Freezing one spin at a time: a lower bound for a C₁₂H₁₂ dication with one square in the Hubbard model

The neutral parent is C₁₂H₁₂, with the SMILES [CH2]C=C(C=C)C(=C)C1=CC([CH2])=C1. Its 12 carbons, numbered in that order, have one π orbital each, and the 12 bonds are 1–2–3–4–5, 6–7, 8–9–10–11, 3–6, 6–8, 8–12 and 10–12. The Hamiltonian is H = −t Σ hᵢⱼ + U Σ nᵢ↑nᵢ↓, where hᵢⱼ = Σσ (c†ᵢσ cⱼσ + h.c.) hops along a bond. Here t = 1 and U = 3, so energies are in units of t.

We bound E₀, the lowest energy of this finite lattice model with 10 π electrons, from below using only 12×12 matrices.

Bounds are rounded outwards (lower ones down, upper ones up), unless marked “about”. Gaps and percentages come from the printed numbers.

The Hückel levels are ±2.358, ±1.932, ±1.199, ±1, ±0.518 and 0 (twice), so 10 free electrons close a shell below a gap of 0.518. Minimizing the one-body part and the interaction separately gives about −14.01. From above, the best determinant found, with Sᶻ = 1, gives −8.163 and a Lanczos vector of spin 0 over 627,264 determinants gives E₀ ≤ −9.391, a correlation energy of 1.228.

Every multiplet has a state with five electrons of each spin. Write H = H↑ + H↓, where H↑ has the up spins' one-body terms and half of the interaction. The down electrons don't move in H↑ (a Falicov–Kimball model), so its minimum is found by freezing them on five atoms, raising those by 1.5, and filling the lowest five levels. H↓ has the same minimum. There are 792 patterns, in 356 symmetry classes, and all were bounded in interval arithmetic in 0.02 s. These are the lowest eight and the highest two. A bond is cut if just one of its ends holds a frozen electron.

frozen on | equivalent patterns | bonds cut | moving electrons there | energy ≥
{1, 5, 9, 11, 12} | 1 | 7 | 0.69 | −5.3162
{1, 5, 7, 9, 12} | 1 | 7 | 0.78 | −5.2705
{1, 7, 9, 11, 12} | 2 | 7 | 0.73 | −5.2556
{1, 3, 9, 11, 12} | 2 | 9 | 0.78 | −5.2405
{1, 3, 5, 9, 12} | 1 | 9 | 0.83 | −5.2387
{1, 3, 5, 7, 9} | 2 | 8 | 0.77 | −5.2103
{2, 7, 9, 11, 12} | 2 | 8 | 0.72 | −5.2048
{1, 5, 7, 9, 11} | 2 | 6 | 0.70 | −5.1980
{2, 3, 4, 6, 10} | 1 | 7 | 1.24 | −4.3079
{2, 4, 6, 8, 10} | 1 | 11 | 1.25 | −4.2685

With {1, 5, 9, 11, 12} frozen, the filled levels are −2.140, −1.540, −0.975, −0.500 and −0.162, and the next is 0.596. Before rounding, the filled levels add up to the table's first energy, so E₀ ≥ 2×(−5.3162) = −10.6324. That closes 73% of the distance from −14.01 to the upper bound and leaves 101% of the correlation energy.

Nothing yet makes the frozen and the moving electrons share one density, as the two spins do at Sᶻ = 0 in any multiplet. Adding Σ wᵢ(nᵢ↑ − nᵢ↓) to H↑ and subtracting it from H↓ leaves H unchanged, and keeps the halves mirror images. A moving electron now pays wᵢ and a frozen one −wᵢ. The table gives mean densities per spin and atom for the pattern above, each rounded on its own, and tuned values of w, with w₁ = 0.

equivalent atoms | frozen | moving | trial state | w
1, 5 | 1 | 0.13 | 0.43 | 0
2, 4 | 0 | 0.67 | 0.45 | 0.1
3 | 0 | 0.43 | 0.37 | 0.06
6 | 0 | 0.49 | 0.45 | 0.11
7 | 0 | 0.61 | 0.42 | −0.03
8 | 0 | 0.71 | 0.43 | 0.07
9, 12 | 1 | 0.15 | 0.30 | −0.05
10 | 0 | 0.73 | 0.48 | 0.1
11 | 1 | 0.14 | 0.48 | −0.03

lowest patterns now | bonds cut | filled levels' sum ≥ | Σw over the pattern | energy ≥
{1, 5, 6, 9, 12} | 9 | −4.9292 | 0.01 | −4.9392
{1, 2, 4, 6, 9} | 8 | −4.6773 | 0.26 | −4.9373
{1, 3, 4, 7, 9} | 7 | −4.8569 | 0.08 | −4.9369
{1, 3, 7, 8, 9} | 8 | −4.8858 | 0.05 | −4.9358
{3, 7, 8, 10, 11} | 9 | −4.7650 | 0.17 | −4.9350
{1, 3, 6, 9, 12} | 9 | −4.8633 | 0.07 | −4.9333

So E₀ ≥ 2×(−4.9392) = −9.8784, and the gap shrinks by 61%, to 40% of the correlation energy. For other U and electron numbers N the same steps give:

U | N | a lowest pattern at w = 0 | bonds cut | E₀ ≥ | with tuned w | E₀ ≤ (determinant)
−4 | 10 | {2, 4, 7, 8, 10} | 11 | −27.426 | −27.119 | −25.139
0.5 | 10 | {1, 3, 5, 9, 12} | 9 | −13.248 | −13.004 | −12.924
2 | 10 | {1, 5, 9, 11, 12} | 7 | −11.433 | −10.799 | −9.732
4 | 10 | {1, 5, 9, 11, 12} | 7 | −10.020 | −9.201 | −7.025
8 | 10 | {1, 5, 9, 11, 12} | 7 | −8.565 | −7.729 | −5.024
16 | 10 | {1, 2, 4, 5, 11} | 3 | −7.852 | −6.957 | −4.400
3 | 8 | {1, 7, 9, 11} | 5 | −11.300 | −10.467 | −8.974
3 | 12 | {1, 3, 5, 7, 8, 10} | 12 | −8.746 | −8.746 | −6.761